N-representability conditions beyond T1 and T2: 5 electrons in 5 orbitals of ScB⁺ at 2.40 Å

ScB⁺, with its nuclei 2.40 Å apart along z. We keep 5 electrons in 5 localized ROHF/def2-TZVP orbitals of the doublet, and freeze the other 20. Filled in the mean field: 1 = s(B), 2 = πy(Sc–B). Half filled: 3 = s(Sc). Empty: 4 = πy*(Sc–B), 5 = pz(B).

H = Σ h_pq E_pq + ½ Σ (pq|rs)(E_pq E_rs − δ_qr E_ps), where E_pq = a_p†a_q + b_p†b_q, and a and b annihilate up and down electrons. Our bounds are for this finite model, defined by these rounded integrals, with h_pq = h_qp, (pq|rs) = (qp|rs) = (rs|pq) and all others zero. All energies are in millihartree.
h11 = −2057, h22 = −1685, h33 = −1313, h44 = −1591, h55 = −1723, h13 = 19, h15 = 136, h24 = 79, h35 = 119
(11|11) = 464, (11|22) = 355, (11|33) = 200, (11|44) = 329, (11|55) = 442, (22|22) = 343, (22|33) = 239, (22|44) = 347, (22|55) = 326, (33|33) = 286, (33|44) = 274, (33|55) = 189, (44|44) = 394, (44|55) = 308, (55|55) = 476
(12|12) = 57, (13|13) = 8, (14|14) = 36, (15|15) = 89, (23|23) = 5, (24|24) = 124, (25|25) = 14, (34|34) = 7, (35|35) = 19, (45|45) = 11
(11|13) = −20, (11|15) = −40, (11|24) = −90, (11|35) = −49, (22|13) = −5, (22|15) = −38, (22|24) = −4, (22|35) = −20, (33|13) = 11, (33|15) = −22, (33|24) = 66, (33|35) = 19, (44|13) = −4, (44|15) = −27, (44|24) = 46, (44|35) = −10, (55|13) = −30, (55|15) = 5, (55|24) = −92, (55|35) = −61
(12|14) = −40, (12|25) = −7, (12|34) = 7, (12|45) = −5, (13|15) = −17, (13|24) = 20, (13|35) = 9, (14|23) = 4, (14|25) = −1, (14|34) = −6, (14|45) = 6, (15|24) = −17, (15|35) = −14, (23|25) = −3, (23|34) = 2, (23|45) = 3, (24|35) = 32, (25|34) = 2, (25|45) = −10, (34|45) = −2

We want a narrow window on the energy E of the lowest doublet. What should we reach for if even the three-index conditions T1 and T2 aren't enough? The variational 2-RDM (two-electron reduced density matrix) lower bound, or bootstrap, is a semidefinite program. Its unknowns are the one- and two-body moments (expectation values), and it minimizes ⟨H⟩ under conditions that the true state meets. The moments that it finds, the minimizer, need not be those of any state. They can be taken real, and averaged over spin rotations and the changes of orbitals' signs that leave H unchanged. For an open shell, averaging over rotations makes the program smaller but the bound weaker. We start with the sum rules ⟨N⟩ = 5, ⟨E_pq N⟩ = 5⟨E_pq⟩ and ⟨S²⟩ = ¾, and with ⟨O†O⟩ ≥ 0 for every O that removes two electrons (the P condition), adds two (Q) or moves one (G). Once we have added the three-index conditions, we set a target for the gap. At each step we try several further conditions, and keep the cheapest that meets the target, or else the cheapest that gains at least three quarters as much as the best.

For orbital 1, say, α1 = a1†a1, β1 = b1†b1, α1′ = 1 − α1, n1 = E11, m1 = 2 − n1, S1 is its spin, and z1, s1 and d1 project on zero, single and double occupation. A configuration lists the number of electrons in each orbital. The upper bound comes from a trial state, here the lowest doublet eigenvector, at −5895.149. Its main configurations, with their weights rounded down, are 22100 76.0%, 20120 12.6%, 22001 3.6%, 21011 2.6%, 21110 1.6%, 02102 1.5%. Numbers are computed in floating point unless they are called proved. Proved bounds are rounded outwards. Unproved energies and gains can be off by 1 in their last digit, as we round them so that they add up. Working uses the printed numbers, an expectation value given without working uses the unrounded moments, and a 0 may be a small number rounded.

P, Q and G give −5914.339, which leaves a gap of 19.190. We show a few of the moments, rounded, in units of 10⁻³. We mostly pick ones that differ a lot from the trial state's, or that a test below depends on.
moment | meaning | trial state | minimizer
m2 | holes in πy(Sc–B) | 310 | 603
n5 | electrons in pz(B) | 115 | 371
z1 | s(B) empty | 20 | 40
m1n5 | holes in s(B) times electrons in pz(B) | 90 | 163
S1·S3 | spin correlation of s(B) and s(Sc) | −6 | −32
S3·S5 | spin correlation of s(Sc) and pz(B) | −2 | −195
E42 | an electron from πy(Sc–B) to πy*(Sc–B) | 134 | 191
Against the trial state, the minimizer changes the terms of H that move no electrons by +29.08. Among the others, it saves most on moving an electron from πy(Sc–B) to πy*(Sc–B) (−23.49), then an electron from s(Sc) to pz(B) (−19.40), then two electrons from πy(Sc–B) and s(Sc) to πy*(Sc–B) and pz(B) (−13.46).

Erdahl's T1 condition is ⟨O†O + OO†⟩ ≥ 0 for any sum O of products of three annihilators. The three-body terms cancel. T2 is like T1, but for products of a creator followed by two annihilators. The negative eigenvalues of the whole T1 matrix, over spin orbitals, add up to −836 in those units, with most weight on products of the orbitals 135 (15%), 145 (13%), 125 (9%) and 124 (8%). Those of T2 add up to −2138, led by 4†24 (7%), 4†34 (6%), 4†45 (5%) and 1†15 (5%).

To find the numbered tests, we scan thousands of simple inequalities at the minimizer, and pick a few that it breaks, favouring short ones with a large estimated gain.

(1) The spin of s(Sc) can couple to s(B) only while that holds one electron, and S1·S3 is −¾ in a singlet and ¼ in a triplet. So S1·S3 ≥ −¾ s1.
⟨¾ s1 + S1·S3⟩ = ¾(14) + (−32) = −21.5, which is impossible. The trial state gives 3.4.

(2) This tests the amplitude for moving a pair from πy(Sc–B) to πy*(Sc–B) with the T1 operators u = a1a5b5, v = a1a4b4 and w = a1a2b2, writing (u,v) for ⟨u†v + vu†⟩.
(u,u) = ⟨α1α5β5 + α1′α5′β5′⟩ = ⟨½ m1 + d5 − ½ m1n5⟩ = ½(94) + 24 − ½(163) = −10.5, which is already impossible
(v,v) = ⟨α1α4β4 + α1′α4′β4′⟩ = ⟨½ m1 + d4 − ½ m1n4⟩ = ½(94) + 120 − ½(104) = 115
(w,w) = ⟨α1α2β2 + α1′α2′β2′⟩ = ⟨1 − ½ m1 − m2 + z2 + ½ m1m2⟩ = 1000 − ½(94) − 603 + 129 + ½(96) = 527
(u,v) = ⟨a5†b5†b4a4⟩ = ⟨½ E54²⟩ = ½(23) = 11.5
(u,w) = ⟨a5†b5†b2a2⟩ = ⟨½ E52²⟩ = ½(14) = 7
(v,w) = ⟨a4†b4†b2a2⟩ = ⟨½ E42²⟩ = ½(−481) = −240.5
For O = 3u − 2v − w, (O,O) = 9(−10.5) + 4(115) + 527 − 12(11.5) − 6(7) + 4(−240.5) = −249.5, which is impossible. The trial state gives 102.

T2′ extends T2 by letting each of its two squares add its own single annihilators, on any of the same orbitals, to O.
Adding all of T1, which costs 875, leaves 10.963. Adding all of T2′ as well, which costs 10455, leaves 4.374.

Step 1. Together they give −5899.523, which leaves a gap of 4.374. We set a target of 0.4. The unit is now 10⁻⁴.
moment | meaning | trial state | minimizer
m2 | holes in πy(Sc–B) | 3101 | 5253
n5 | electrons in pz(B) | 1149 | 3042
S3·S5 | spin correlation of s(Sc) and pz(B) | −22 | −1185
E42 | an electron from πy(Sc–B) to πy*(Sc–B) | 1343 | 1727
E53 | an electron from s(Sc) to pz(B) | −1993 | −2840
Against the trial state, the minimizer changes the terms of H that move no electrons by +13.94. Among the others, it saves most on moving an electron from πy(Sc–B) to πy*(Sc–B) (−16.26), then an electron from s(Sc) to pz(B) (−13.26).

We can ask that a few orbitals have a positive reduced density matrix, with only the electron numbers and spins that the other orbitals can complete. Its higher moments are new unknowns, shared with any other condition on those orbitals. Three-positivity is ⟨O†O⟩ ≥ 0 for every O with terms of degree one and three, with the three-body moments as new unknowns.
A condition's cost is its number of Lagrange multipliers: one for an equation or inequality, and r(r + 1)/2 for each spin block with r rows, which makes 1000 for P, Q and G. Its least eigenvalue is that of its matrix at the current minimizer, in the moments' units, with a row for each distinct product of operators. Its gain is the rise in the bound when we add it and solve again. A density matrix has a row for each allowed state. Higher moments are chosen to make the least eigenvalue as large as possible, even where kept conditions share them.
To search for good orbitals for a type and size of condition, we find its least eigenvalue on up to 20 sets, and try those where it is lowest.
condition | cost | least eigenvalue | gain
density matrix of {1,3,5} | 103 | −5.1 | 0.288
density matrix of {1,2,3,4} | 750 | −3.0 | 0.548
density matrix of {1,2,3,5} | 750 | −3.7 | 0.401
density matrix of {2,3,4,5} | 750 | −7.3 | 2.889
density matrices of all triples | 1030 | −5.4 | 0.509
three-positivity on {2,3,4,5} | 5732 | −36 | 2.038
We keep the density matrix of {2,3,4,5}, and the gap falls to 1.485.

Step 2.
moment | meaning | trial state | minimizer
m2 | holes in πy(Sc–B) | 3101 | 3500
n5 | electrons in pz(B) | 1149 | 1504
S3·S5 | spin correlation of s(Sc) and pz(B) | −22 | −281
E42 | an electron from πy(Sc–B) to πy*(Sc–B) | 1343 | 1454
E53 | an electron from s(Sc) to pz(B) | −1993 | −2177

The Brillouin conditions are ⟨[H, E_pq]⟩ = 0, which holds in any eigenstate.
condition | cost | least eigenvalue | gain
Brillouin conditions | 10 | – | 0.028
density matrix of {1,3,5} | 103 | −0.79 | 0.102
density matrix of {1,2,3,4} | 750 | −0.53 | 0.494
density matrix of {1,2,3,5} | 750 | −0.39 | 0.310
density matrix of {1,3,4,5} | 750 | −0.46 | 0.360
three-positivity on {1,2,3,5} | 5732 | −3.8 | 0.058
three-positivity on {2,3,4,5} | 5732 | 1.9 | 0.000
The last addition has cut the gain of three-positivity on {2,3,4,5} from 2.038 to 0.000. We keep the density matrix of {1,2,3,4}, and the gap falls to 0.991.

Step 3.
moment | meaning | trial state | minimizer
m2 | holes in πy(Sc–B) | 3101 | 3379
n5 | electrons in pz(B) | 1149 | 1422
S3·S5 | spin correlation of s(Sc) and pz(B) | −22 | −211
E42 | an electron from πy(Sc–B) to πy*(Sc–B) | 1343 | 1445
E53 | an electron from s(Sc) to pz(B) | −1993 | −2147

condition | cost | least eigenvalue | gain
density matrix of {1,3,5} | 103 | −0.49 | 0.108
density matrix of {1,2,3,5} | 750 | −0.23 | 0.385
density matrix of {1,2,4,5} | 750 | −0.23 | 0.318
density matrix of {1,3,4,5} | 750 | −0.25 | 0.436
three-positivity on {1,2,3,5} | 5732 | −3.2 | 0.056
The last addition has raised the gain of the density matrix of {1,2,3,5} from 0.310 to 0.385. We keep the density matrix of {1,3,4,5}, and the gap falls to 0.555.

Step 4.
moment | meaning | trial state | minimizer
n5 | electrons in pz(B) | 1149 | 1310
m2n5 | holes in πy(Sc–B) times electrons in pz(B) | 467 | 661
S3·S5 | spin correlation of s(Sc) and pz(B) | −22 | −123
E42 | an electron from πy(Sc–B) to πy*(Sc–B) | 1343 | 1399
E51E42 | electrons from s(B) to pz(B) and from πy(Sc–B) to πy*(Sc–B) | 419 | 751
Against the trial state, the minimizer changes the terms of H that move no electrons by +0.95. Among the others, it saves most on moving two electrons from s(B) and πy(Sc–B) to πy*(Sc–B) and pz(B) (−1.09), then an electron from πy(Sc–B) to πy*(Sc–B) (−0.99), then an electron from s(Sc) to pz(B) (−0.96).

condition | cost | least eigenvalue | gain
density matrix of {1,2,5} | 103 | 0.84 | 0.000
density matrix of {1,2,3,5} | 750 | 0.07 | 0.053
density matrix of {1,2,4,5} | 750 | −0.19 | 0.433
three-positivity on {1,2,4,5} | 5732 | 0.19 | 0.141
The last addition has raised the gain of the density matrix of {1,2,4,5} from 0.318 to 0.433. We keep the density matrix of {1,2,4,5}, and the gap falls to 0.122.

These four additions cost 3000, and meet the target. Leaving out each addition in turn would lose 2.579, 0.692, 0.551 and 0.433. With our additions but without T2′, the gap would be 0.204. For the member of the multiplet with Sz = S, which S₊ annihilates, instead of the average over rotations, P, Q, G, T1 and T2′ alone would leave 1.464.

For the conditions that we kept, the Lagrange multipliers write H as a constant plus terms with nonnegative expectation values (a sum-of-squares certificate, too long to print). Rounding them and the trial state, checking in exact arithmetic and rounding the result outwards proves −5895.271 ≤ E ≤ −5895.148.
Evaluating the certificate in the trial state shows where the remaining gap is, rounded so as to add up: 0.008 in Q, 0.051 in all of T2′, 0.021 in the density matrix of {2,3,4,5}, 0.012 in the density matrix of {1,2,3,4}, 0.010 in the density matrix of {1,3,4,5} and 0.020 in the density matrix of {1,2,4,5}. The other conditions have under 0.001 each.